Lehmann's bounds on two ¹Ag levels of Li₂⁴⁺ beside two charges −1/2 (square, R = 0.8 bohr)

Two electrons move in the continuum around fixed point charges: Li(1), X(1), Li(2) and X(2) go round a square of side R, where R = 0.8. In atomic units Ĥ = h₁ + h₂ + 1/r₁₂, with h = −∇²/2 − 3/r_Li(1) + (1/2)/r_X(1) − 3/r_Li(2) + (1/2)/r_X(2). Energies omit the Coulomb energy among the centres, −4·(3/2)/0.8 + (1/4)/1.1314 + 9/1.1314 ≈ 0.676. The point group is D2h, with Li(1) at (0.57, 0, 0), X(1) at (0, 0.57, 0), Li(2) at (−0.57, 0, 0) and X(2) at (0, −0.57, 0). In the sector ¹Ag (totally symmetric), the levels are E₀ ≤ E₁ ≤ …, with each multiplet counted once. Enclose the lowest few together.

Energy bounds are rounded outwards (lower ones and ρ down, upper ones up), and certified gaps are rounded up. The height above E₀ and its percentage come from the printed bounds.

The states of h below −0.6 are counted by the eigenvalues above 1 of its Birman–Schwinger kernel. Expanding that in 2024 Sturmians, with a bound on the rest, shows that eigenvalue number 31 is at most 0.973, so there are only 30: 8×ag + 5×b₃u + 5×b₁u + 5×b₂u + 2×b₂g + 2×b₁g + 2×b₃g + au. Gaussian orbitals |i⟩ approximate those, and 2×ag + b₃u + b₂g + b₁g + b₁u + b₂u more allow for correlation. Bounds on their residuals prove h ≥ Σ eᵢ|i⟩⟨i| − 0.6(1 − P), where P projects on all 37. These are the main ones used below, with their radius about the centre of |charge|, their mean inverse distance from each kind of centre (which shows where they sit) and their e:

orbital | √⟨r²⟩ | ⟨1/r_Li(1)⟩ | ⟨1/r_X(1)⟩ | e
1ag | 0.731 | 1.96 | 1.31 | −6.404
1b₃u | 0.849 | 2.03 | 1.13 | −5.184
2ag | 1.9 | 0.70 | 0.63 | −2.091
3ag | 1.8 | 0.75 | 0.70 | −1.630
4ag | 2.5 | 0.47 | 0.50 | −1.256
5ag | 3.8 | 0.37 | 0.35 | −1.048
6ag | 3.9 | 0.39 | 0.37 | −0.882

Without repulsion a configuration has its bare energy, the sum of its e. A state with an electron outside P is only known to lie above −6.404 − 0.6 = −7.004, a ceiling on every bound from these orbitals. Bazley's projection restores part of the repulsion: by Cauchy–Schwarz, 1/r₁₂ is at least the operator that is (Q r₁₂ Q)⁻¹ on a set Q of configurations and 0 elsewhere, so that replacement lowers every level.

Alone in Q, a configuration is lifted by 1/⟨r₁₂⟩, which is less than its true ⟨1/r₁₂⟩, while the others stay at their bare energies. The lowest few are:

sector | configuration | bare | ⟨r₁₂⟩ | bare + 1/⟨r₁₂⟩ | ⟨1/r₁₂⟩
¹Ag | (1ag)² | −6.404 − 6.404 = −12.808 | 0.9352 | −11.74 | 1.45
¹Ag | (1b₃u)² | −5.184 − 5.184 = −10.368 | 1.067 | −9.43 | 1.40
¹Ag | 1ag 2ag | −6.404 − 2.091 = −8.495 | 1.921 | −7.97 | 0.699
¹Ag | 1ag 3ag | −6.404 − 1.630 = −8.034 | 1.793 | −7.48 | 0.757
¹Ag | 1ag 4ag | −6.404 − 1.256 = −7.660 | 2.471 | −7.26 | 0.474
¹Ag | 1ag 5ag | −6.404 − 1.048 = −7.452 | 3.652 | −7.18 | 0.367
¹Ag | 1ag 6ag | −6.404 − 0.882 = −7.286 | 3.702 | −7.02 | 0.392

That projection supplies a ρ ≤ Eₙ. Take the lowest n Ritz functions ψ of K correlated Gaussians, with upper bounds λ and residuals r = (Ĥ − λ)ψ. If their matrix of (Ĥ − x)(Ĥ − ρ) has k negative eigenvalues, then at least k levels lie between x and ρ, so Eₙ₋ₖ > x. That is Lehmann's bound. Even with half its kinetic energy, h is certified to stay above −11.4. So with T the electrons' kinetic energy and any s > 0, Ĥ + c ≥ (T + s)/2 for c = 22.8 + s/2. Dividing the product by Ĥ + c gives a weighted bound, in which (ρ + c)μ takes the place of ‖r‖² when x is near λ, for a certified μ ≥ 2⟨r|(T + s)⁻¹|r⟩. For comparison, "one by one" estimates the gap from applying that to single functions from the top down, each taking as its ρ the better of the result for the level above and Bazley's bound on it.

¹Ag has 10·11/2 (ag⊗ag) + 6·7/2 (b₃u⊗b₃u) + 6·7/2 (b₁u⊗b₁u) + 6·7/2 (b₂u⊗b₂u) + 3·4/2 (b₂g⊗b₂g) + 3·4/2 (b₁g⊗b₁g) + 2·3/2 (b₃g⊗b₃g) + 1·2/2 (au⊗au) = 134 configurations. With Q made from the lowest orbitals:

orbitals | size of Q | E₀ ≥ | E₁ ≥ | E₂ ≥
1 | 1 | −11.739 | −10.368 | −8.495
2 | 2 | −11.679 | −9.289 | −8.495
3 | 3 | −11.676 | −9.288 | −8.495
4 | 4 | −11.674 | −9.287 | −8.495
6 | 8 | −11.650 | −9.263 | −8.034
9 | 13 | −11.649 | −9.251 | −7.942
13 | 22 | −11.647 | −9.251 | −7.942
30 | 91 | −11.638 | −9.238 | −7.921
33 | 109 | −11.622 | −9.146 | −7.913
37 | 134 | −11.573 | −9.112 | −7.884

Take n = 2, ρ = −7.884, s = 5 and c = 25.3. In brackets is each Ritz value's gap to its weighted lower bound, with both rounded outwards:

K | λ₀ | λ₁ | seconds
8 | −11.463 (0.623) | −8.903 (2.063) | 0.7
16 | −11.499 (0.121) | −8.971 (0.468) | 1.5
32 | −11.508 (0.027) | −8.982 (0.098) | 4.1
64 | −11.5099 (0.0027) | −8.985 (0.011) | 15
128 | −11.51009 (0.00040) | −8.9852 (0.0018) | 48
256 | −11.510118 (0.000043) | −8.98526 (0.00021) | 200

At K = 256, the certified gaps compare with the estimates from the matrix's diagonal alone:

level | ‖r‖²/(ρ − λ) | unweighted gap | μ(ρ + c)/(ρ − λ) | weighted gap | one by one
E₀ | 0.480/3.626118 ≈ 0.13 | 0.14 | 8.74×10⁻⁶·17.416/3.626118 ≈ 4.2×10⁻⁵ | 0.000043 | 5.6×10⁻⁵
E₁ | 0.669/1.10126 ≈ 0.61 | 0.61 | 1.25×10⁻⁵·17.416/1.10126 ≈ 0.00020 | 0.00021 | 0.00020

level | leading configurations (uncertified) | best enclosure | height above E₀
E₀ | (1ag)² 95% | [−11.510161, −11.510118] | —
E₁ | (1b₃u)² 92% | [−8.98547, −8.98526] | [2.524648, 2.524901] (±0.0050%)